Five neutrons in the 0i13/2 shell with J = 0 and J = 2 pairing: bounds on the lowest I = 3/2 level

Five neutrons occupy one j = 13/2 orbit, a finite basis of 14 states, as in the simplest model of ¹⁸⁷Pb on a ¹⁸²Pb core. In MeV,
H = −n₀ − 0.5 n₂,
where n_J counts the pairs of angular momentum J = 0, 2, …, 12. Bound E, the lowest of the three levels with total spin I = 3/2.

Bounds are rounded outwards (lower ones down, upper ones up), and the certificate's collected terms down. Gaps and percentages come from the printed numbers.

⟨H⟩ depends only on the mean n_J ≥ 0, so minimizing it under any conditions that every state obeys bounds E from below. There are 5·4/2 = 10 pairs, so E ≥ 10·(−1) = −10. Written as a sum over pairs, I² fixes X = 6 n₂ + 20 n₄ + 42 n₆ + 72 n₈ + 110 n₁₀ + 156 n₁₂ at I(I + 1) + 5·3·j(j + 1) = 15/4 + 2925/4 = 735. These sum rules give −5.289, at n₀ = 275/52 and n₁₂ = 245/52.

The square of the rank-k multipole operator (k = 2, …, 13) can't be negative. Recoupled into pairs, it is G_k = 5 + 2 Σ R_k(J) n_J ≥ 0, with R_k(J) = −14{13/2 13/2 J; 13/2 13/2 k} (a 6j symbol). With v particles unpaired (the seniority), the quasi-spin Casimir gives n₀ = (5 − v)(11 − v)/28. The levels divide into 1 with v = 3 and 2 with v = 5, so n₀ ≤ 4/7.

Of these 13 inequalities the minimum violates seven. Each step imposes the violated one that raises the bound most. Only the closest runners-up are named, and bounds come from the unrounded minima.
1. G₁₃ ≈ 5 − 2 n₀ − 1.3 n₂ − 0.4673 n₄ − 0.0885 n₆ − 0.008 n₈ − 0.0003 n₁₀ − 3×10⁻⁶ n₁₂ is −5.58 there. Imposing G₁₃ ≥ 0 gives E ≥ −2.490, at n₀ ≈ 2.49, n₈ ≈ 2.40 and n₁₀ ≈ 5.11. In its place, G₃ (which was −8.9) would give −2.989, n₀ ≤ 4/7 would give −3.025 and G₅ (which was −9.3) would give −3.762.
2. Imposing n₀ ≤ 4/7 gives E ≥ −2.055, at n₀ = 4/7, n₂ ≈ 2.97, n₁₀ ≈ 6.33 and n₁₂ ≈ 0.137. In its place, G₉ (which was −3.5) would give −2.403, G₁₁ (which was −0.96) would give −2.426 and G₇ (which was −2.0) would give −2.486.
3. G₃ = 5 − (48620 n₀ + 31603 n₂ + 2105 n₄ − 19994 n₆ − 16654 n₈ + 10725 n₁₀ + 17303 n₁₂)/24310 is −2.89 there. Imposing G₃ ≥ 0 gives E ≥ −2.046, at n₀ = 4/7, n₂ ≈ 2.95, n₈ ≈ 3.17, n₁₀ ≈ 0.602 and n₁₂ ≈ 2.71. In its place, G₈ (which was −0.71) would give −2.053.
4. G₅ = 5 − (184756 n₀ + 39083 n₂ − 81415 n₄ − 2886 n₆ + 64614 n₈ − 60159 n₁₀ + 73931 n₁₂)/92378 is −1.38 there. Imposing G₅ ≥ 0 gives E ≥ −1.964, at n₀ = 4/7, n₂ ≈ 2.78, n₈ ≈ 2.90, n₁₀ ≈ 1.62 and n₁₂ ≈ 2.13.
Now all 13 hold, and G₁₃ is no longer tight. For a certificate, subtract the conditions with rounded multipliers, collect terms, and give all 10 pairs the lowest coefficient:
H ≥ H − 0.274 (4/7 − n₀) − 0.166 G₃ − 0.0588 G₅ − 0.00283 (X − 735)
≥ 0.79947 − 0.27640 n₀ − 0.27631 n₂ − 0.09405 n₄ − 0.25723 n₆ − 0.27636 n₈ − 0.27636 n₁₀ − 0.27627 n₁₂
≥ 0.79947 − 10·0.27640 ≥ −1.965. The unrounded certificate, which isn't printed, proves the stronger −1.964.
Leaving out one group at a time, the linear program falls to −3.025 without the odd-rank G_k and to −2.327 without seniority, and can spare the even-rank G_k.

Trial states in this sector bound E from above. The one of seniority 3, with n_J ≈ 0.57, 0.40, 0.53, 3.09, 2.10, 1.64, 1.67, gives E ≤ −0.771. One of greatest G₂, with n_J ≈ 0.01, 1.04, 1.91, 1.35, 1.90, 2.02, 1.76, gives E ≤ −0.533. The best I = 3/2 vector in 101 determinants (30 ms), with n_J ≈ 0.56, 0.45, 0.45, 3.02, 2.19, 1.77, 1.56, gives E ≤ −0.781. The best vector's excess of 1.184 MeV over −1.965 comes from the certificate's terms (multiplier times value in the unrounded state), led by 0.166·5.36 for G₃ (75%), 0.0588·2.55 for G₅ (13%), 0.18235·0.446 for n₄ (7%) and 0.01917·3.02 for n₆ (5%).

For O of the form a†a†a† (T1) or a†a†a (T2), the three-body terms of O†O + OO† ≥ 0 cancel, which leaves 34 matrix conditions on the n_J, of size ≤ 7. Step 4 violates 14, above all T2 at rank 7/2. That one implies −64 n₀ − 66 n₂ + 172 n₄ + 70 n₆ − 32 n₈ + 84 n₁₀ − 39 n₁₂ ≥ 0, where step 4 has −260, and this cut alone gives −1.818. With all 34, a minimum (uncertified) has n_J ≈ 0.57, 2.10, 0.26, 1.36, 1.56, 2.16, 1.99.
conditions | E ≥ | gap | time
sum rules | −5.289 | 451% | <1 ms
linear program | −1.964 | 118% | <1 ms
+ T1 | −1.964 | 118% | 20 ms
+ T2 | −1.620 | 84% | 40 ms
Gaps to the upper bound are shares of the 1 MeV spread of the pair energies. So −1.620 ≤ E ≤ −0.781 MeV, with the lower bound from the T2 row, whose own certificate isn't printed.

Nearby spins have these numbers of levels, two lower bounds and upper bound.
I | levels | linear program | + T1, T2 | E ≤
1/2 | 1 | −1.799 | −1.339 | −0.576
3/2 | 3 | −1.964 | −1.620 | −0.781
5/2 | 5 | −1.950 | −1.610 | −0.933
7/2 | 5 | −1.930 | −1.596 | −1.036
9/2 | 7 | −1.905 | −1.578 | −1.212
11/2 | 7 | −1.874 | −1.555 | −1.410
13/2 | 8 | −2.072 | −1.935 | −1.699
15/2 | 8 | −1.794 | −1.487 | −1.197
The ground state lies at or below −1.699. Run on all 22 possible spins, listed or not, the linear program leaves I ≤ 17/2 for it, the least bound among the rest being −1.693 at I = 19/2. Adding T1 and T2 proves that I = 13/2, the least bound among the rest being −1.633 at I = 21/2, where only the linear program was run.